Band minimum with Raman-type spin–orbit coupling, in a square lattice with plane group p4

A spin-½ particle in the infinite plane has H = p² + 0.3 p₁σy + 0.05 σz + V, where p₁ and p₂ are the components of −i∇ along ∇x and across it (on the side of ∇y), and

V = C₁ − 0.8 C₂ + 0.6 C₃
C₁ = cos 2x + cos 2y
C₂ = cos(2x + y) + cos(x − 2y)
C₃ = cos(2x − y) + cos(x + 2y)

Lengths are in units of a/2π and energies of (2πħ/a)²/2m, for a square of side a. Reciprocal vectors G = (h, j) have integer entries, and |G|² = h² + j². Bound its least energy E₁ over all Bloch vectors. Γ is the point k = 0.

Bounds are rounded outwards (lower ones down, upper ones up), and squared distances are rounded up. Percentages come from the printed numbers.

Term by term V ≥ −(1×2 + 0.8×2 + 0.6×2) = −4.8, and subdividing the cell proves V ≥ v = −3.26. First bound E₀, the least energy of p² + V, whose eigenfunction is positive and so fully symmetric.

function | t = p² | mean square
f₁ = 1 | 0 | 1
f₂ = cos x + cos y | 1 | 1
f₃ = cos 2x + cos 2y | 4 | 1
f₄ = cos(2x + y) + cos(x − 2y) | 5 | 1
f₅ = cos(2x − y) + cos(x + 2y) | 5 | 1
f₆ = cos 2x cos 2y | 8 | 1/4
f₇ = cos(3x + 2y) + cos(2x − 3y) | 13 | 1
f₈ = cos(3x − 2y) + cos(2x + 3y) | 13 | 1
f₉ = cos 4x + cos 4y | 16 | 1
f₁₀ = cos(4x + y) + cos(x − 4y) | 17 | 1
f₁₁ = cos(4x − y) + cos(x + 4y) | 17 | 1

C₁f₁ = f₃
C₂f₁ = f₄
C₃f₁ = f₅
Vf₁ = f₃ − 0.8 f₄ + 0.6 f₅
C₁f₃ = f₁ + 2 f₆ + (1/2) f₉
C₂f₃ = (1/2) f₂ + (1/2) f₅ + (1/2) f₈ + (1/2) f₁₀
C₃f₃ = (1/2) f₂ + (1/2) f₄ + (1/2) f₇ + (1/2) f₁₁
Vf₃ = f₁ − 0.1 f₂ + 0.3 f₄ − 0.4 f₅ + 2 f₆ + 0.3 f₇ − 0.4 f₈ + 0.5 f₉ − 0.4 f₁₀ + 0.3 f₁₁

Orthogonal to f₁ and f₃, p² + V ≥ t + v ≥ 1 − 3.26 = −2.26. So E = −2.262 is a lower bound if the Schur complement of p² + V − E on f₁ and f₃ is nonnegative. Each other function lowers that by at most the product of its couplings over t + v − E, which leaves [[a, b], [b, c]], with
a = 2.262 − 1/4.002 ≥ 2.0121
c = 6.262 − 0.01/0.002 − 0.25/4.002 − 1/7.002 − 0.25/12.002 − 0.25/15.002 − 0.25/16.002 ≥ 1.0035
|b| = |1 + 0.48/4.002| ≤ 1.12
As a > 0 and ac ≥ b², E₀ ≥ −2.262. From above, f₁ + u f₃ has energy (2 u + 4 u²)/(1 + u²), and u = −0.24 gives E₀ ≤ −0.236. More functions give −0.49417 ≤ E₀ ≤ −0.49416.

Without V the least energy is min [p² − √(0.09 p² + 0.0025)] = −0.05, so E₁ ≥ −3.3100. Multiplying the minimizing spinor plane wave by that eigenfunction gives E₁ ≤ E₀ − 0.05 ≤ −0.5441. Completing squares, H = (p₁ + 0.15σy)² + p₂² − 0.0225 + 0.05σz + V. A gauge field, even a matrix one, can't bring the kinetic energy below that of the spinor's modulus, so this diamagnetic inequality gives E₁ ≥ E₀ − 0.0225 − 0.05 ≥ −0.5667. Or give a share s of p² to the spin terms and the rest to V, and add the two parts' least energies. These rows include the best of s = 0.1, 0.2, …, 0.9:

s | spin part ≥ | lattice part ≥ | E₁ ≥
0.2 | −0.1181 | −0.6182 | −0.7363
0.4 | −0.0674 | −0.8103 | −0.8777

V's symmetries that keep the two axes, with the spin turned to match, leave 1/2 of the zone, a quadrilateral with corners X = (0, 1/2), X′ = (0, −1/2), M = (1/2, 1/2) and M′ = (1/2, −1/2). Keep 218 spinor waves, and use H ≥ p² − 0.3 |p| − 3.31 on the rest, with |p| ≥ |G| − max |k|, in a Schur complement at energy 0.5, to get a lower matrix. Cut the domain into cells, and let μ be the lower matrix's least eigenvalue at k, which is at most the lowest band there. For any point c, μ − |k − c|² is concave in k, so its least value at the corners bounds the whole cell. With rounded entries, eight triangles give E₁ ≥ −0.5578:

corners | μ there | c | squared distance to c | least difference
(0, 0), X′, (1/8, −1/4) | −0.5494, −0.3794, −0.4981 | (0, −0.08) | 0.0064, 0.1764, 0.0446 | −0.5558
(0, 0), (1/8, −1/4), (1/4, 0) | −0.5494, −0.4981, −0.5282 | (0.08, −0.01) | 0.0065, 0.0597, 0.0290 | −0.5578
X, (0, 0), (1/8, 1/4) | −0.3794, −0.5494, −0.4981 | (0, 0.08) | 0.1764, 0.0064, 0.0446 | −0.5558
X, M, (1/4, 0) | −0.3794, −0.2757, −0.5282 | (0.18, 0.13) | 0.1693, 0.2393, 0.0218 | −0.5500
(1/16, 1/8), (0, 0), (1/4, 0) | −0.5366, −0.5494, −0.5282 | (0.08, 0) | 0.0160, 0.0064, 0.0289 | −0.5571
(1/8, 1/4), (1/16, 1/8), (1/4, 0) | −0.4981, −0.5366, −0.5282 | (0.14, 0.07) | 0.0327, 0.0091, 0.0170 | −0.5457
(1/4, 0), X′, M′ | −0.5282, −0.3794, −0.2757 | (0.18, −0.13) | 0.0218, 0.1693, 0.2393 | −0.5500
(1/4, 0), M, M′ | −0.5282, −0.2757, −0.2757 | (0.37, 0) | 0.0144, 0.2669, 0.2669 | −0.5426

Ritz's value at Γ gives E₁ ≤ −0.549333. The slack is the distance to the best upper bound, as a share of E₀ − E₁ ≈ 0.0552. Now bisect the worst cell repeatedly, each half keeping its parent's bound if that is better. Here the corner values and distances aren't rounded.

method | E₁ ≥ | slack | time
diamagnetic | −0.5667 | 31% | –
sharing, s = 0.2 | −0.7363 | 339% | –
two triangles | −0.6508 | 184% | 0.1 s
eight triangles | −0.5564 | 13% | 0.7 s
30 triangles | −0.54957 | 0.43% | 2.8 s
120 triangles | −0.549341 | 0.014% | 10 s

So −0.549341 ≤ E₁ ≤ −0.549333. The spin terms gain between 1.10 and 1.11 times what they do without V. At other couplings:

spin–orbit terms times | E₀ − E₁ | without V | a near-best k
0.5 | [0.0512, 0.0513] | 0.0500 | (0, 0)
1 | [0.0551, 0.0552] | 0.0500 | (0, 0)
1.5 | [0.0669, 0.0671] | 0.0630 | (0.17, 0)